Rydberg blockade on a 28-site patch of the kagome lattice, at detuning Δ = 4

28 atoms sit on a triangular grid of spacing 1 (dots are empty):
 .   .   .   .   .   1   .
   .   .   .   .   2   .
 .   .   .   .   3   4   .
   .   .   .   5   .   6
 7   8   9  10  11  12  13
   .   .  14   .  15   .
16  17  18  19  20  21  22
   .   .   .  23   .  24
 .   .   .   .  25  26   .
   .   .   .   .  27   .
 .   .   .   .   .  28   .
A radius of 1.9 blockades 71 pairs. No such pair may be doubly excited. In units of half the Rabi frequency, H = −Σ σˣᵢ − Δk on the allowed configurations, where k counts excited atoms and Δ = 4. Bound the lowest energy E₀.

Bounds, including those on Hψ/ψ, ⟨k⟩ and the cliques' levels, are rounded outwards (lower ones down, upper ones up). Widths come from the printed bounds.

Keeping the blockade only inside the cliques {1,2,4}, {3,6,11}, {5,9,10}, {7,16}, {8,14,17}, {12,13,15}, {18,19,23}, {20,24,25}, {21,22}, {26,27,28} enlarges the space, which can only lower the energy. Each clique is then a superatom whose drive grows as √size, with lowest level −(4 + √(16 + 4×3))/2 > −4.646 and −(4 + √(16 + 4×2))/2 > −4.45, so E₀ ≥ −8×4.646 − 2×4.45 = −46.068.

Off-diagonal elements are ≤ 0, so E₀ ≥ min Hψ/ψ for any ψ > 0 (Barta). The N(k) configurations with k excitations leave at most F(k) atoms free to be excited. Take ψ = 1.6ᵏ. Then Hψ/ψ (last column) is lowest for an excited set that leaves the most free:
k | N | such a set | its free atoms | F | −k/1.6 − 4k − 1.6F ≥
0 | 1 | {} | {1…28} | 28 | −44.8
1 | 28 | {1} | {3,5…28} | 25 | −44.63
2 | 307 | {1,7} | {3,5,6,9…15,17…28} | 22 | −44.45
3 | 1722 | {1,7,17} | {3,5,6,9…13,15,19…28} | 19 | −44.28
4 | 5412 | {1,7,9,17} | {3,6,11,12,13,15,19…28} | 16 | −44.1
5 | 9832 | {1,3,7,9,17} | {12,13,15,19…28} | 13 | −43.93
6 | 10,300 | {1,3,7,9,17,28} | {12,13,15,19…25} | 10 | −43.75
7 | 6018 | {1,3,7,9,12,17,22} | {19,20,23,25,26,27,28} | 7 | −43.58
8 | 1818 | {1,3,8,10,12,16,18,22} | {20,25,26,27,28} | 5 | −45
9 | 244 | {1,3,8,10,12,16,18,20,22} | {26,27,28} | 3 | −46.43
10 | 10 | {1,3,7,9,12,17,19,22,25,28} | {} | 0 | −46.25
So this ψ gives E₀ ≥ −46.43. From above, ψ = 8.4ᵏ weights the rows by N×70.56ᵏ, mostly k = 8 (2.6%), k = 9 (25.0%) and k = 10 (72.3%). The unrounded weights give ⟨k⟩ ≥ 9.6935, so E₀ ≤ −(4 + 2/8.4)⟨k⟩ ≤ −41.08.

Now let ψ be any function of k. Barta gives E₀ ≥ −45.79 if every ratio r(k) = ψ(k+1)/ψ(k) has F(k)r(k) ≤ 45.79 − 4k − k/r(k−1). Rounding each down:
  r(0) = 45.79/28 → 1.635
  r(1) = (45.79 − 4 − 1/1.635)/25 → 1.647
  r(2) = (45.79 − 8 − 2/1.647)/22 → 1.662
  r(3) = (45.79 − 12 − 3/1.662)/19 → 1.683
  r(4) = (45.79 − 16 − 4/1.683)/16 → 1.713
  r(5) = (45.79 − 20 − 5/1.713)/13 → 1.759
  r(6) = (45.79 − 24 − 6/1.759)/10 → 1.837
  r(7) = (45.79 − 28 − 7/1.837)/7 → 1.997
  r(8) = (45.79 − 32 − 8/1.997)/5 → 1.956
  r(9) = (45.79 − 36 − 9/1.956)/3 → 1.729
and finally 45.79 − 40 − 10/1.729 ≈ 0.0063 ≥ 0. This is a tridiagonal eigenproblem with squared off-diagonals (k+1)F(k) = 28, 50, 66, 76, 80, 78, 70, 56, 45, 30. Rayleigh's upper bound replaces F(k) by its mean (k+1)N(k+1)/N(k), giving 28, 2²×307/28 ≈ 43.9, 3²×1722/307 ≈ 50.5, 4²×5412/1722 ≈ 50.3, 5²×9832/5412 ≈ 45.4, 6²×10300/9832 ≈ 37.7, 7²×6018/10300 ≈ 28.6, 8²×1818/6018 ≈ 19.3, 9²×244/1818 ≈ 10.9, 10²×10/244 ≈ 4.10.

Or each excited atom brings its own factor:
atoms | neighbours | factor | true occupation ≈
1, 28 | 1: {2,4} | 1.87 | 0.68
7, 16 | 7: {8,16} | 2.02 | 0.47
2, 27 | 2: {1,3,4} | 1.42 | 0.12
8, 17 | 8: {7,9,14,17} | 1.93 | 0.47
13, 22 | 13: {6,12,15,22} | 1.93 | 0.47
3, 25 | 3: {2,4,5,6,11} | 1.93 | 0.52
6, 24 | 6: {3,4,11,12,13} | 0.81 | 0.0002
9, 18 | 9: {5,8,10,14,18} | 1.93 | 0.47
4, 26 | 4: {1,2,3,5,6,12} | 1.42 | 0.12
5, 23 | 5: {3,4,9,10,11,12} | 0.81 | 0.0001
10, 19 | 10: {5,9,11,14,15,19} | 1.93 | 0.47
12, 21 | 12: {4,5,6,11,13,15,21} | 1.93 | 0.47
11, 20 | 11: {3,5,6,10,12,14,15,20} | 1.93 | 0.42
14 | 14: {8,9,10,11,17,18,19,20} | 0.81 | <0.0001
15 | 15: {10,11,12,13,19,20,21,22} | 0.81 | <0.0001
Of the 35,692 configurations, none is worse than the first of these three:
  {1,3,8,10,12,16,18,20,22} excited, {26,27,28} free: −36 − 1/1.87 − 7/1.93 − 1/2.02 − 2×1.42 − 1.87 ≥ −45.367
  {1,3,8,10,12,16,18,20,22,26} excited, none free: −40 − 1/1.87 − 7/1.93 − 1/2.02 − 1/1.42 ≥ −45.361
  {1,3,8,10,12,16,18,20,22,27} excited, none free: −40 − 1/1.87 − 7/1.93 − 1/2.02 − 1/1.42 ≥ −45.361
So E₀ ≥ −45.367, against −46.43 with one factor.

Barta's and Rayleigh's bounds, each optimized separately, with parameters counted after symmetry and widths relative to the 2.8184 that driving provably gains below −40:
  ψ(k), from the two tridiagonal eigenvalues (10 parameters): [−45.7862, −41.1219], 165%
  a factor per excited atom (15 parameters, 0.6 s): [−45.3552, −42.2176], 111%
  × a function of k (24 parameters, 0.7 s): [−44.4078, −42.2196], 78%
  × a factor per free atom (38 parameters, 3 s): [−42.9953, −42.6629], 12%
  × pair factors at distance 2 in the blockade graph (95 parameters, 36 s): [−42.8709, −42.7876], 3.0%
  eigenvector (all 35,692 configurations, 0.1 s): [−42.8185, −42.8184]

Eigenvectors also give E₀ ≥ −40.4801 at Δ = 3.75 and −45.1728 at 4.25. By concavity in Δ, the ground state's ⟨k⟩ lies between 4(42.8184 − 40.4801) = 9.3532 and 4(45.1728 − 42.8184) = 9.4176. So a measurement finds one of the 10 maximum independent sets with probability ≥ ⟨k⟩ − 9 ≥ 0.3532 (numerically 0.53).